Frustrating spins 1 on a sawtooth chain of 3 triangles

All 7 sites have spin s = 1. H = Σ J Sᵢ·Sⱼ over 9 bonds:
J = 1 on 1–3, 2–3, 3–4, 4–5, 5–6, 5–7
J = x on 1–2, 3–5, 6–7
As x rises from 0, bound the first point x* at which the ground state's total spin changes.

Bounds are rounded outwards (lower ones down, upper ones up), and the intercepts and slopes of the states' lines are rounded up. Percentages come from the printed bounds.

Write H = A + xB. For x ≤ 0, Lieb–Mattis applies to the sublattices {1,2,4,6,7} and {3,5}, of spins 5×1 = 5 and 2×1 = 2, so S = 3. Let E be the lowest energy with S = 3, and F that of the other 7 sectors. Certified diagonalization (<0.1 s) gives, at x = 0:
S | multiplets | energy ≥ | slope ⟨B⟩ ≤
0 | 36 | −6.601 | 1.988
1 | 91 | −7.087 | 2.137
2 | 105 | −7.506 | 2.394
3 | 84 | −7.890 | 2.686
4 | 49 | −5.280 | 2.859
5 | 21 | −2.190 | 2.821
6 | 6 | 1.585 | 3.001
The one sector left out has energy ≥ 5.999.

Split B into solvable pieces:
  S₁·S₂ ≥ −1×(1 + 1) = −2; likewise S₆·S₇
  S₃·S₅ ≥ −1×(1 + 1) = −2
So B ≥ −2×2 − 2 = −6. By Weyl, F ≥ −7.506 − 6x while E's state at x = 0 gives E ≤ −7.889 + 2.686x, so x* ≥ 0.383/8.686 ≥ 0.0440.

E and F are concave, so they lie above their chords and below their states' lines ⟨A⟩ + x⟨B⟩. The spin holds while one of E's lines is under F's chords, and has changed once one of F's lines is under E's chords. A coarse scan first finds the spin changed at x = 1, so start there.
x = 1: E ≥ −5.462 with line −7.501 + 2.04x, and F ≥ −7.456 (S = 1) with line −5.262 − 2.193x.
  −7.889 + 2.686x minus F's chord is −0.383 at 0 and 2.253 at 1, so x* ≥ 1×0.383/2.636 ≥ 0.14.
  −5.262 − 2.193x minus E's chord is 2.628 at 0 and −1.993 at 1, so x* ≤ 1×2.628/4.621 ≤ 0.57.
x = 0.4: E ≥ −6.846 with line −7.853 + 2.52x, and F ≥ −6.605 (S = 2) with line −6.8 + 0.492x.
  [0, 0.4] is safe: at worst, at 0.4, −6.845 < −6.605.
  −7.853 + 2.52x minus F's chord is −0.24 at 0.4 and 2.123 at 1, so x* ≥ 0.4 + 0.6×0.24/2.363 ≥ 0.460.
  −6.8 + 0.492x minus E's chord is 0.2428 at 0.4 and −0.846 at 1, so x* ≤ 0.4 + 0.6×0.2428/1.0888 ≤ 0.534.
x = 0.55: E ≥ −6.475 with line −7.81 + 2.43x, and F ≥ −6.612 (S = 1) with line −5.725 − 1.61x.
  −7.81 + 2.43x minus F's chord is −0.233 at 0.4 and 0.1385 at 0.55, so x* ≥ 0.4 + 0.15×0.233/0.3715 ≥ 0.494.
  −5.725 − 1.61x minus E's chord is 0.477 at 0.4 and −0.1355 at 0.55, so x* ≤ 0.4 + 0.15×0.477/0.6125 ≤ 0.517.
x = 0.5: E ≥ −6.5963 with line −7.8269 + 2.4614x, and F ≥ −6.5586 (S = 2) with line −6.7675 + 0.418x.
  [0.4, 0.5] is safe: at worst, at 0.5, −6.596 < −6.559.
  −7.8269 + 2.4614x minus F's chord is −0.0376 at 0.5 and 0.13887 at 0.55, so x* ≥ 0.5 + 0.05×0.0376/0.17647 ≥ 0.5106.
  −5.725 − 1.61x minus E's chord is 0.0663 at 0.5 and −0.1355 at 0.55, so x* ≤ 0.5 + 0.05×0.0663/0.2018 ≤ 0.5165.
x = 0.52: E ≥ −6.5472 with line −7.8205 + 2.4489x, and F ≥ −6.5633 (S = 1) with line −5.7398 − 1.5835x.
  −7.8205 + 2.4489x minus F's chord is −0.03745 at 0.5 and 0.016228 at 0.52, so x* ≥ 0.5 + 0.02×0.03745/0.053678 ≥ 0.5139.
  −5.7398 − 1.5835x minus E's chord is 0.06475 at 0.5 and −0.01602 at 0.52, so x* ≤ 0.5 + 0.02×0.06475/0.08077 ≤ 0.5161.
x = 0.515: E ≥ −6.5595 with line −7.8222 + 2.4521x, and F ≥ −6.5554 (S = 1) with line −5.7421 − 1.579x.
  [0.5, 0.515] is safe: at worst, at 0.515, −6.559 < −6.556.
  −7.8222 + 2.4521x minus F's chord is −0.0039685 at 0.515 and 0.016192 at 0.52, so x* ≥ 0.515 + 0.005×0.0039685/0.0201605 ≥ 0.5159.

So 0.5159 ≤ x* ≤ 0.5161. The width is 0.039% of the lower end, and Weyl's bound reached 8.5% of that end. To first order in x, S = 2 would cross at (−7.506 + 7.89)/(2.686 − 2.394) ≈ 1.32. Classical spins start to cant near 0.500. Further diagonalization finds a ground state with S = 1 at x = 0.518 and 1; S = 0 at x = 1.5; S = 0 or 1 (tied to rounding) at x = 2; S = 1 at x = 3, 5 and 10.